Resonant atoms and molecules on the trellis lattice at filling 2

Each site of the infinite trellis lattice (the 3.3.3.4.4 tiling, of ladders joined by zigzag bonds) holds any number of atoms a and molecules b, with n = n_a + 2n_b. A site has 2 leg bonds, 1 rung bond and 2 zigzag bonds.
H = −Σ_leg K_ij − 2 Σ_rung K_ij − 2 Σ_zigzag K_ij + Σ u_i, with K_ij = a_i†a_j + ½b_i†b_j + h.c. and u = 30n(n − 1) + 60n_b − 15(b†a² + h.c.).
Bound e, the lowest energy per site at mean density ⟨n⟩ = 2.

Bounds and percentage ranges are rounded outwards (lower ends down, upper ends up), and the tail's coefficients down. Gaps and other percentages come from the printed numbers.

Anderson's bound writes H as a sum of overlapping cluster Hamiltonians h, each at least its lowest level. A chemical potential handles the density: replacing u by v = u − 60n shifts e by −120. Each h conserves N = Σ n, so small N can be diagonalized (levels at or near the minimum are rounded down, to certified floors). For the tail of large N, h is bounded by a sum of one-site floors, since ±K_ij ≤ n_i + n_j, and b†a² + h.c. ≤ 4n_b + ¼n_a(n_a − 1) gives u ≥ −(105/4)n + (105/4)n².
A leg bond has h = −K₁₂ + (1/8)(v₁ + v₂). For N = 0…4 the lowest levels are 0, −8.5, −15.529, −17.874, −17.922. For whole n the floor is 3.28125n² − 11.782n ≥ 5n − 20.815 on each end, so h ≥ 5N − 41.63, which is at least −16.63 from N = 5 on.
A rung bond has 2 times the h of a leg bond.
A zigzag bond has 2 times the h of a leg bond.
So e ≥ 120 − 17.922 + 1/2 × (−35.844) − 35.844 ≥ 48.312.

Trial states bound e from above. The best Gutzwiller product of one-site states that was found has probabilities P(0), P(1), … ≈ <0.001, 0.063, 0.875, 0.062, <0.001, … with |⟨a⟩| = 0.72 and |⟨b⟩| = 0.03. From its unrounded amplitudes, on-site energy 56.8722 and hopping −4.0979 give e ≤ 52.775. Products of clusters of 2 sites, holding 1/2 of the zigzag bonds, give 52.583. Those of 3 sites, holding 1/3 of the leg bonds and 2/3 of the zigzag bonds, give 52.452. A pair gas starts from n = 2 everywhere, each site in its lowest state, with energy 53.258. Exciting a bond to the normalized first-order correction to its two sites costs Δ = 57.02, with matrix element τ = 3.159, 6.319 and 6.319 on leg, rung and zigzag bonds. Let ψ be the square root of a distribution that excites disjoint bonds with weight y² each, y = 0.051, 0.1 and 0.1. As ψ ≥ 0 and no off-diagonal element of H is positive, other hops can be dropped, and a bond that is excited with probability w adds at most w(Δ − 2τ/y). The monomer–dimer recursion gives w ≥ 0.002436, 0.009436 and 0.009435. With 1, 1/2 and 1 bonds per site that adds at most −1.144, so e ≤ 52.114.

In the table, a cluster's bonds first have equal weights within a class, each with its share of its ends. Then each u, n and bond gets its own weight. The chemical potential is optimized for every entry. Sectors up to the listed N (lower for a row's smaller clusters) are certified one by one, on symmetric states, which hold the lowest level by Perron–Frobenius. Gaps from the reweighted bounds to 52.114 are relative to T = 2.09, the size of the retained hopping energy in the pair gas.
clusters | sites | N ≤ | states in the largest sector | e ≥ (equal) | e ≥ (reweighted) | gap | seconds
bonds | 2, 2, 2 | 18 | 195 | 48.312 | 48.312 | 182% | 0.6
pairs of adjacent bonds of one class + rung bonds | 3, 3, 2 | 9 | 228 | 49.243 | 49.410 | 129% | 0.5
triangles + rung bonds | 3, 2 | 9 | 228 | 49.429 | 49.430 | 128% | 0.3
4-rings + zigzag bonds | 4, 2 | 12 | 1722 | 49.257 | 49.264 | 136% | 0.4
two triangles on one bond + rung bonds | 4, 2 | 12 | 3414 | 49.868 | 49.944 | 104% | 0.9

Once averaged over the lattice's symmetries, a state has the same ⟨n⟩, ⟨u⟩ and ⟨K⟩ throughout each class, and reweighting exploits that. The optimum of the equally weighted two triangles on one bond + rung bonds has these uncertified averages:
part | averages | its best share of the class's u or K
α: 2 sites of degree 3 | ⟨n⟩ = 2.00, ⟨u⟩ = 56.95 | 0.59
β: 2 sites of degree 2 | ⟨n⟩ = 2.00, ⟨u⟩ = 56.17 | 0.14
2 zigzag bonds α–β | ⟨K⟩ = 1.61 | 0.51
1 zigzag bond α–α | ⟨K⟩ = 1.60 | 0.49
2 leg bonds α–β | ⟨K⟩ = 1.48 | 1.00
γ: 2 sites of degree 1 | ⟨n⟩ = 2.00, ⟨u⟩ = 57.14 | 0.27
1 rung bond γ–γ | ⟨K⟩ = 2.21 | 1.00
After reweighting, ⟨u⟩ = 56.85 on sites, ⟨K⟩ = 1.59 on zigzag bonds, ⟨K⟩ = 1.59 on leg bonds and ⟨K⟩ = 2.13 on rung bonds. Leaving the weights of n, of u or of the bonds unoptimized gives 49.882, 49.868 or 49.911. With all weights free, also making equivalent sites agree on every P(n) up to n = 5 gives 49.955. Thus 49.955 ≤ e ≤ 52.114, and the Gutzwiller bound is too high by 31% to 135% of T.

With the hopping scaled by s, using reweighted two triangles on one bond + rung bonds:
s | e ≥ | Gutzwiller e ≤
1/4 | 53.079 | 53.258
1/2 | 52.496 | 53.258
3/4 | 51.452 | 53.258
5/4 | 48.024 | 51.396
3/2 | 45.768 | 49.515
2 | 40.538 | 44.894
As e is concave in s, the true hopping energy at s = 1 is at least (40.538 − 52.114)/1 = −11.576 and at most (52.114 − 53.079)/0.75 < −1.286.